Bounds on ground-state correlations in the spinless t–V model on a two-dimensional net with triangles, 8-rings and four sites per cell at n = 1/2

Spinless fermions move on an infinite two-dimensional lattice with sites A, B, C and D in each cell. Each cell's bonds, with the far end's cell offset in brackets, are of four types:
  α: A–B, A–D, B–C, C–D
  β: A–C
  γ: B–D
  δ: D–D(0,1), B–B(1,1)
Coordination numbers are 3 for A and C, and 5 for B and D.

  H = Σ_bonds [−t T_ij + V q_i q_j],

with T_ij = c†_i c_j + h.c. and q_i = n_i − ½. Here t = 1 and V = 1. There are n = 1/2 fermions per site, or 2 per cell, and e is the ground-state energy per site. What can be proved about ⟨q(A00) q(C00)⟩ and ⟨T(B00,D00)⟩ and about other local means, in any ground state averaged over the translations and point symmetries of H? Sites are named by position, so B10 is site B of cell (1,0).

Bounds and proved ranges are rounded outwards (lower ends down, upper ends up). Percentages and ratios come from the printed numbers.

The state's expectation values (moments) have the given density, and obey four more kinds of constraint. Minimizing and maximizing a mean over all symmetric moments that do so is a semidefinite program, whose dual certifies the range.

Positivity: ⟨O†O⟩ ≥ 0 for every O on one bond, and for all linear combinations of the following. Operators are taken from windows: those of radius 0 to 3, counted in bonds, around the sites B00 B11 hold 2, 10, 22 and 50 sites. The largest supplies c_i. That of radius 2 supplies n_i; c†_i c_j; c_i c_j; q_i c_j. Here a pair i, j is a bond. Adjoints are included. These involve 849 moments and give e ≥ −0.8814.

Energy: a ground state lies below every trial state. Uncorrelated sites, filled at random, have energy 0. A Hartree–Fock state in a doubled cell (densities that differ by up to 0.34 on equivalent sites) gives e ≤ −0.8533. Separate strips holding 15/16 of the bonds, in matrix-product states of bond dimension 50, give e ≤ −0.8280. So the moments' energy is held below −0.8533.

Stationarity: ⟨[H, O]⟩ = 0 for every number-conserving O. A search among O of low degree gave 20 independent equations with no new moments, raising the bound to −0.8808. Examples follow.
O = c†_i c_j − h.c., with i = B00, j = A00, gives after merging equivalent terms
  −2⟨q(A00)⟩ + 2⟨q(B00)⟩ − ⟨T(A00,C00)⟩ + ⟨T(B00,D00)⟩ − 2⟨T(A00,B11)⟩ + 2⟨q(B11) T(A00,B00)⟩ = 0.
Without stationarity, the moments found at the lowest and highest ⟨q(A00) q(C00)⟩ make it −0.29 and 0.15.
O = q_k c†_i c_j − h.c., with i = B00, j = A00, k = C00, gives after merging equivalent terms
  2⟨q(A00) q(B00)⟩ − 2⟨q(A00) q(C00)⟩ − ⟨q(B00) T(A00,C00)⟩ + ⟨q(A00) T(B00,D00)⟩ − 2⟨q(A00) T(C00,B11)⟩ + ⟨T(A00,B00) T(C00,D00)⟩ + 2⟨q(A00) q(B11) T(B00,C00)⟩ = 0.
Without stationarity, the moments found at the lowest and highest ⟨q(A00) q(C00)⟩ make it 0.15 and −0.09.

Stability: the state is a ground state of H − μN for some chemical potential μ, so ⟨O†[H − μN, O]⟩ ≥ 0. This is imposed for linear combinations of one-site operators from the window of radius 2. Since μ is unknown, they have to conserve N. For Hermitian O it is the sum rule ⟨[O, [H, O]]⟩ ≥ 0:
  O = q(A00) gives 2⟨T(A00,B00)⟩ + ⟨T(A00,C00)⟩ ≥ 0.

The table has the proved ranges as constraints are added, and then as some are weakened again.
constraints | ⟨q(A00) q(C00)⟩ | ⟨T(B00,D00)⟩ | seconds
single bonds and energy | −0.250 to 0.250 | −1.000 to 1.000 | <0.1
positivity and energy | −0.233 to −0.025 | −0.129 to 0.526 | 5
+ stationarity | −0.218 to −0.033 | −0.071 to 0.459 | 5
+ stability | −0.218 to −0.033 | −0.071 to 0.459 | 5
no energy ceiling | −0.250 to 0.250 | −0.477 to 0.921 | 4
no energy ceiling and no stability | −0.250 to 0.250 | −0.915 to 0.921 | 4
For ⟨q(A00) q(C00)⟩, stationarity narrows the range by 11%. With no ceiling it is 2.7 times as wide. For ⟨T(B00,D00)⟩, stationarity narrows the range by 19%. With no ceiling it is 2.6 times as wide, and there stability cuts 24% of the range.

With all constraints, the proved ranges are these, beside uncertified values.
mean | bonds apart | proved range | best trial state
⟨q(B00)⟩ | 0 | −0.031 to 0.107 | 0.067
⟨q(A00)⟩ | 0 | −0.107 to 0.031 | −0.067
⟨T(B00,D00)⟩ | 1 | −0.071 to 0.459 | 0.196
⟨T(A00,B00)⟩ | 1 | 0.124 to 0.368 | 0.208
⟨T(D00,D01)⟩ | 1 | 0.388 to 0.575 | 0.519
⟨T(A00,C00)⟩ | 1 | 0.377 to 0.935 | 0.867
⟨T(B00,D01)⟩ | 2 | −0.137 to 0.044 | −0.046
⟨T(A00,D01)⟩ | 2 | −0.168 to −0.056 | −0.132
⟨T(D00,D02)⟩ | 2 | −0.150 to 0.173 | −0.021
⟨q(A00) q(C00)⟩ | 1 | −0.218 to −0.033 | −0.183
⟨q(B00) q(D00)⟩ | 1 | −0.144 to 0.051 | −0.035
⟨q(A00) q(B00)⟩ | 1 | −0.082 to 0.000 | −0.019
⟨q(D00) q(D01)⟩ | 1 | −0.163 to −0.049 | −0.093
⟨q(D00) q(D02)⟩ | 2 | −0.076 to 0.140 | 0.031
⟨q(A00) q(D01)⟩ | 2 | −0.043 to 0.068 | −0.009
⟨q(B00) q(D01)⟩ | 2 | −0.079 to 0.127 | 0.034

The ranges prove, for instance, ⟨T(D00,D01)⟩ > ⟨T(A00,B00)⟩ and ⟨T(A00,C00)⟩ > ⟨T(A00,B00)⟩. The energy itself is known to 3.2% of the 0.8533 gained over the uncorrelated sites: −0.8808 ≤ e ≤ −0.8533.